Weighted clusters for the mixed-spin (1/2, 1) XY model on the two-sublattice honeycomb lattice, Δ = 0

Spins 1/2 (A sites) and 1 (B sites) sit on the infinite honeycomb lattice. Its 2D cell has two sites (A, B), and B(−1,0) is B shifted by (−1,0) cells. Each cell's three bonds are equivalent, with J = 1: A–B, A–B(−1,0), A–B(0,−1).
H = Σ J (SˣᵢSˣⱼ + SʸᵢSʸⱼ + Δ SᶻᵢSᶻⱼ) counts each bond once, with Δ = 0 and ħ = 1. Bound the ground-state energy per site, e.

Bounds are rounded outwards (lower ones down, upper ones up), and the levels in the term-by-term sum down. Unless stated otherwise, gaps and percentages come from the printed numbers.

Let t be the mean of ⟨SˣSˣ + SʸSʸ⟩ over the bonds and z that of ⟨SᶻSᶻ⟩ over the bonds. Then e = 1.5 t. One bond splits by its total Sᶻ, with levels ±√0.5, 0. Term by term, e ≥ −(3/2) × 0.7072 = −1.0608.

Any state bounds e from above. These repeat a unit along the given cell vectors, perhaps with commuting or disjoint gates on top, so that interval arithmetic can evaluate them on the infinite lattice.
optimized unit | repeated by | e ≤
two unentangled spins | (1,0) (0,1) | −0.75 + 10⁻⁶
two spins with 3 commuting gates exp(−iθSᶻSᶻ), one a bond, in local axes | (1,0) (0,1) | −0.8027
one 12-site cluster | (2,−2) (1,2) | −0.7920
one 12-site cluster joined by one 4-site, one 3-site and one 2-site gate | (2,−2) (1,2) | −0.8087

For Anderson's cluster bound, spread one cell's total couplings, 3 for t and 0 for z, over the matching terms in a cluster, to make an operator W. Averaged over its symmetry copies, ⟨W⟩ = 2e in the ground state, so e ≥ λ/2 for its lowest eigenvalue λ. The weights can be tuned, and other terms added with weights that cancel over equivalent places, since neither changes that average. These are six of 32 clusters tried with tuned weights, each the best trade-off of bound and simplicity in its size range, except V, picked as a weaker contrast:
I, A with two of its three neighbours: A, B(−1,0), B(0,−1)
II, A with its three neighbours: A, B, B(−1,0), B(0,−1)
III, A with its three neighbours and three further sites: A, B, B(−1,0), B(0,−1), A(−1,0), A(0,−1), B(−1,−1)
IV, B with its three neighbours and five further sites: B, A, A(1,0), A(0,1), B(1,−1), B(−1,1), B(1,0), B(0,1), A(1,1)
V, A with its three neighbours and six further sites: A, B, B(−1,0), B(0,−1), A(1,0), A(−1,0), A(0,1), A(0,−1), A(1,−1), A(−1,1)
VI, B with its three neighbours and seven further sites: B, A, A(1,0), A(0,1), B(1,−1), B(−1,1), B(1,0), B(0,1), A(1,1), A(2,0), A(0,2)

The table has certified lower bounds on e, with the number of free weights in brackets. The gap is from a row's best bound to the best trial state's energy, relative to that energy's magnitude, 0.8087.
cluster | sites | bonds | equal weights | tuned weights | added one- and two-site terms | added three-site terms | gap | seconds
I | 3 | 2 | −0.9186 | none free | none free | not run | 14% | <0.1
II | 4 | 3 | −0.8661 | none free | none free | none free | 7.1% | <0.1
III | 7 | 7 | −0.8636 | −0.8522 (6) | −0.8458 (18) | −0.8458 (44) | 4.6% | 1
IV | 9 | 9 | −0.8566 | −0.8390 (8) | −0.8296 (31) | −0.8295 (104) | 2.6% | 21
V | 10 | 9 | −0.8929 | −0.8416 (2) | −0.8378 (6) | −0.8378 (10) | 3.6% | 1
VI | 11 | 11 | −0.8606 | −0.8357 (10) | −0.8275 (47) | not run | 2.3% | 20
On VI, tuned weights close 48% of the gap from −0.8606 and added one- and two-site terms 16%. The 9 sites of IV beat the 10 of V by 0.0083.

Number the sites of IV from 1 to 9. Each row's terms share its weight evenly.
for | terms | equal weight | mean in a ground state of that W | tuned weight
t | 1–2 | 1/3 | −0.649 | 0
t | 1–3, 1–4 | 2/3 | −0.516 | 1.9
t | 3–5, 4–6 | 2/3 | −0.590 | 0.4
t | 3–7, 4–8 | 2/3 | −0.551 | 0.6
t | 7–9, 8–9 | 2/3 | −0.588 | 0.1
z | 1–2 | 0 | −0.169 | 0.2
z | 1–3, 1–4 | 0 | −0.064 | −0.9
z | 3–5, 4–6 | 0 | −0.097 | 0.5
z | 3–7, 4–8 | 0 | −0.078 | 0.2
z | 7–9, 8–9 | 0 | −0.115 | 0
Equal weights let t be −0.649 on 1–2 but −0.516 on the equivalent 1–3. Tuning gives these two terms the weights 0 and 0.95, and both means become −0.559 in a mixture of the tuned W's lowest states. For total Sᶻ = 0, 1, 2, 3, 4, W's lowest levels are −1.6786, −1.6776, −1.6520, −1.5958, −1.4957, and no other sector goes below the least of them. With these rounded weights, interval Cholesky factorization proves W ≥ −1.6787, so e ≥ −0.8394. The table's −0.8390 comes from a separate certificate, with the weights tuned to seven decimals.

That optimum still tells apart operators that the lattice makes equivalent. Added terms equalize the sets (a), (b) and (c) in turn, each the best of up to four tried, using six of the 23 further free weights.
set | added terms | mean just before its turn | weight
(a) | SˣSˣ + SʸSʸ on 2–7, 2–8 | −0.512 | −0.235
(a) | SˣSˣ + SʸSʸ on 3–6, 4–5 | −0.479 | 0.238
(a) | SˣSˣ + SʸSʸ on 5–9, 6–9 | −0.521 | −0.003
(b) | Sᶻ₁Sᶻ₉ | −0.010 | −0.001
(b) | Sᶻ₂Sᶻ₅, Sᶻ₂Sᶻ₆ | −0.052 | −0.246
(b) | Sᶻ₃Sᶻ₈, Sᶻ₄Sᶻ₇ | 0.001 | 0.247
(c) | Sᶻ₂Sᶻ₃, Sᶻ₂Sᶻ₄ | −0.014 | −0.388
(c) | Sᶻ₃Sᶻ₄ | −0.001 | 0.076
(c) | Sᶻ₃Sᶻ₉, Sᶻ₄Sᶻ₉ | 0.005 | 0.312
The ten earlier weights are now 0.603, 1.533, 0.394, 0.467, 0.003, −0.537, −0.422, 0.499, 0.416, 0.044. With this rounding, W ≥ −1.6650, so e ≥ −0.8325, a gain of 0.0069. With unrounded weights, the three steps bring 25%, 44% and 31% of the gain. The table's −0.8296 comes from a separate certificate, with all 31 free weights tuned to seven decimals.

The best lower bound is the table's entry for VI with added one- and two-site terms, whose certificate isn't printed. So −0.8275 ≤ e ≤ −0.8087, which is 0.0587 to 0.0775 below the unentangled state's −0.75. Quantum Monte Carlo on 968 sites at temperature 1/20 gives an uncertified −0.8126 ± 0.0003, 79% of the way from the lower bound to the upper.
uncertified mean | optimum of cluster VI | best trial state | difference × coefficient in e
t | −0.5516 | −0.5392 | 0.0186
z | −0.0725 | −0.0692 | 0.0000
The last column adds up to 0.0186, which differs from cluster VI's gap of 0.0188 owing to rounding.

Retuning cluster IV, without added terms, at other values of Δ gives these bounds, beside its uncertified means:
Δ | e ≥ | t | z
−0.6 | −0.7785 | −0.55 | −0.06
−0.4 | −0.7964 | −0.56 | −0.06
−0.2 | −0.8166 | −0.56 | −0.07
0.2 | −0.8635 | −0.56 | −0.09
0.4 | −0.8901 | −0.56 | −0.09
0.8 | −0.9519 | −0.54 | −0.11
Used as a trial state at another Δ, the original ground state has energy e + (1.5 z)(Δ), which can't be below that row's bound. Since e ≤ −0.8087, Δ = 0.8 gives z ≥ (−0.9519 + 0.8087)/1.2 ≥ −0.120 and Δ = −0.6 gives z ≤ (−0.7785 + 0.8087)/(−0.9) ≤ −0.033.